The ground-state spin of Mn₁₀ as a 10-site fragment of the kagome lattice

Sites 1, 2, 3, 5, 6, 8 are Mn³⁺ (s = 2); sites 4, 7, 9, 10 are Mn²⁺ (s = 5/2). H = Σ J Sᵢ·Sⱼ over 11 bonds (model values, cm⁻¹):
J = −8 on 1–2, 1–3, 2–3, 5–6
J = 4 on 3–4, 3–7, 4–5, 7–8, 8–9
J = 1 on 4–7, 9–10
Without diagonalizing, which total spin from 0 to 22 has the least energy E(S)? M is the total Sᶻ.

Bounds, including those in the coupled state's steps, are rounded outwards (lower ones down, upper ones up). Differences and the percentage come from the printed bounds.

Lieb–Mattis fails on the loop 3–4–7–3, with its 3 antiferromagnetic bonds. A best collinear state turns 4, 7, 9 down and frustrates 4–7, for an energy −240.5 + 2×6.25 = −228 and |M| = 7.

S(A) sums the spins on the sites A, and a ⊗ b → c gives the sizes of two spins and of their sum. In a coupled state Sᵢ acts as gᵢS(A) (projection theorem), with g = 1 at first. Joining A to B adds the energy K times the product S(A)·S(B), where K = Σ J gᵢgⱼ over the bonds between them:
  Align S(1,2,3,10) to 17/2: g = 4/17 for s = 2 and 5/17 for s = 5/2, inner bonds −3×8×4 = −96.
  Align S(5,6) to 4: g = 1/2, inner bonds −8×4 = −32.
  Align S(7,9) to 5: g = 1/2.
  S(7,9) with S₈, 5 ⊗ 2 → 3: product (12 − 30 − 6)/2 = −12, K = 2×4×(1/2) = 4, energy −48; g scales by (30 − 12)/12 = 3/2 and −1/2.
  S(1,2,3,10) with S(7,8,9), 17/2 ⊗ 3 → 11/2: product (35.75 − 80.75 − 12)/2 = −28.5, K = 4×(4/17)×(3/4) + 1×(5/17)×(3/4) = 63/68, energy −3591/136; g scales by (80.75 − 28.5)/35.75 = 19/13 and −6/13.
  S(1,2,3,7,8,9,10) with S(5,6), 11/2 ⊗ 4 → 19/2: product (99.75 − 35.75 − 20)/2 = 22, K = 0, energy 0; g scales by (35.75 + 22)/99.75 = 11/19 and 8/19.
  S(1,2,3,5…10) with S₄, 19/2 ⊗ 5/2 → 7: product (56 − 99.75 − 8.75)/2 = −26.25, K = 4×(44/221) + 4×(4/19) + 1×(−99/494) = 929/646, energy < −37.749.
So min E ≤ −96 − 32 − 48 − 3591/136 − 37.749 < −240.15, with S = 7. A matrix-product state certifies E(7) ≤ −243.71. Any sector with a lower bound above that is out.

Split H − 10M into solvable pieces, whose minima add up to a lower bound. M′ is a piece's own M:
  −8 S₁·S₂ − 10M′ is least at 2 ⊗ 2 → 4: 8×(−4) − 10×4 = −72
  −8 S₁·S₃ is least at 2 ⊗ 2 → 4: 8×(−4) = −32; likewise S₂·S₃
  2 S₃·S₇ − 3M′ is least at 2 ⊗ 5/2 → 1/2: 2×(−7) − 3×(1/2) = −15.5
  2 S₄·S₅ − 3M′ is least at 5/2 ⊗ 2 → 1/2: 2×(−7) − 3×(1/2) = −15.5
  −8 S₅·S₆ is least at 2 ⊗ 2 → 4: 8×(−4) = −32
  3.3 S₇·S₈ − 5M′ is least at 5/2 ⊗ 2 → 3/2: 3.3×(−5.5) − 5×(3/2) = −25.65
  3.3 S₈·S₉ − 5M′ is least at 2 ⊗ 5/2 → 3/2: 3.3×(−5.5) − 5×(3/2) = −25.65
  S₉·S₁₀ − 5M′ is least at 5/2 ⊗ 5/2 → 4: 1.25 − 5×4 = −18.75
  S₃·S(4,7) is least at 2 ⊗ 5 → 3: −12
  2 S₄·S(3,5) − 5M′ is least at 5/2 ⊗ 4 → 3/2: 2×(−12.5) − 5×(3/2) = −32.5
  0.7 S₈·S(7,9) is least at 2 ⊗ 5 → 3: 0.7×(−12) = −8.4
  0.5 S(3,4,7)² − 2M′ is least at spin 1: 0.5×2 − 2×1 = −1
Bonds in several pieces get their full J: 2 + 2×1 = 4 on 3–4, 3–7; 2×2 = 4 on 4–5; 3.3 + 0.7 = 4 on 7–8, 8–9 (and bonds equivalent by symmetry). The pieces' fields total 10 on 1, 2; 5 + 3 + 2 = 10 on 3, 4, 7; 5 + 3 = 8 on 5; 0 on 6; 2×5 = 10 on 8, 9; 5 on 10. The field missing on single spins costs at most 2×2 + 10×2 + 5×(5/2) = 36.5. Subtract the squares' s(s+1) terms, 11.75. The sum is −72 − 2×32 − 15.5 − 15.5 − 32 − 25.65 − 25.65 − 18.75 − 12 − 32.5 − 8.4 − 1 − 36.5 − 11.75 = −371.2, so at M = S, E(S) ≥ −371.2 + 10S. That reaches −243.71 at S ≈ 12.75, and excludes S ≥ 13.

A moment bound minimizes ⟨H⟩ requiring only ⟨O†O⟩ ≥ 0 for spin polynomials O of a given degree (at degree 3, scalars and vectors on connected sites), and that S² acts as S(S+1) in the moments used. Optimality adds two facts about a sector's lowest state: ⟨[H, Sᵢ·Sⱼ×Sₖ]⟩ = 0, and ⟨[O, [H, O]]⟩ ≥ 0 for O = Σ c Sᵢ·Sⱼ. Certified bounds on E(S) (costs are for S = 7), with a dash where one wasn't run:
S | multiplets | degree 1 (37 moments, <0.1 s) ≥ | degree 2 (776, 0.6 s) ≥ | + optimality (776, 1 s) ≥ | + degree 3 (1656, 3 s) ≥ | trial ≤
0 | 31,950 | −311.26 | −227.88 | – | – | –
1 | 92,300 | −317.05 | −231.26 | – | – | –
2 | 142,626 | −320.96 | −234.39 | – | – | –
3 | 178,179 | −324.49 | −237.17 | – | – | –
4 | 196,635 | −327.63 | −239.45 | – | – | –
5 | 198,270 | −330.30 | −241.24 | – | – | –
6 | 185,610 | −332.58 | −242.73 | −242.64 | −242.37 | −242.29
7 | 162,681 | −334.59 | −243.99 | −243.92 | −243.74 | −243.71
8 | 134,085 | −336.41 | −240.44 | −240.36 | −240.05 | −239.97
9 | 104,139 | −334.08 | −236.01 | – | – | –
10 | 76,245 | −329.34 | −230.66 | – | – | –
11 | 52,575 | −323.68 | −224.25 | – | – | –
12 | 34,071 | −316.97 | −216.54 | – | – | –
The spins not listed are already excluded.

Degree 1 removes none; degree 2 removes S = 0 to 6 and 8 to 12. E(7) is enclosed to 0.03 cm⁻¹ (0.012% of 243.71). So the ground state has S = 7, as the collinear state suggests. The lowest level of another spin lies between −242.37 + 243.71 = 1.34 and −242.29 + 243.74 = 1.45 cm⁻¹ higher.

Uncertified mean ⟨Sᶻᵢ⟩ at M = S = 7 in the last relaxation (trial state in brackets): 1.89 (1.89) on {1,2}, 1.79 (1.79) on {3}, −2.09 (−2.09) on {4}, 1.80 (1.80) on {5}, 1.92 (1.92) on {6}, −1.98 (−1.98) on {7}, 1.45 (1.45) on {8}, −1.92 (−1.93) on {9}, 2.25 (2.26) on {10}.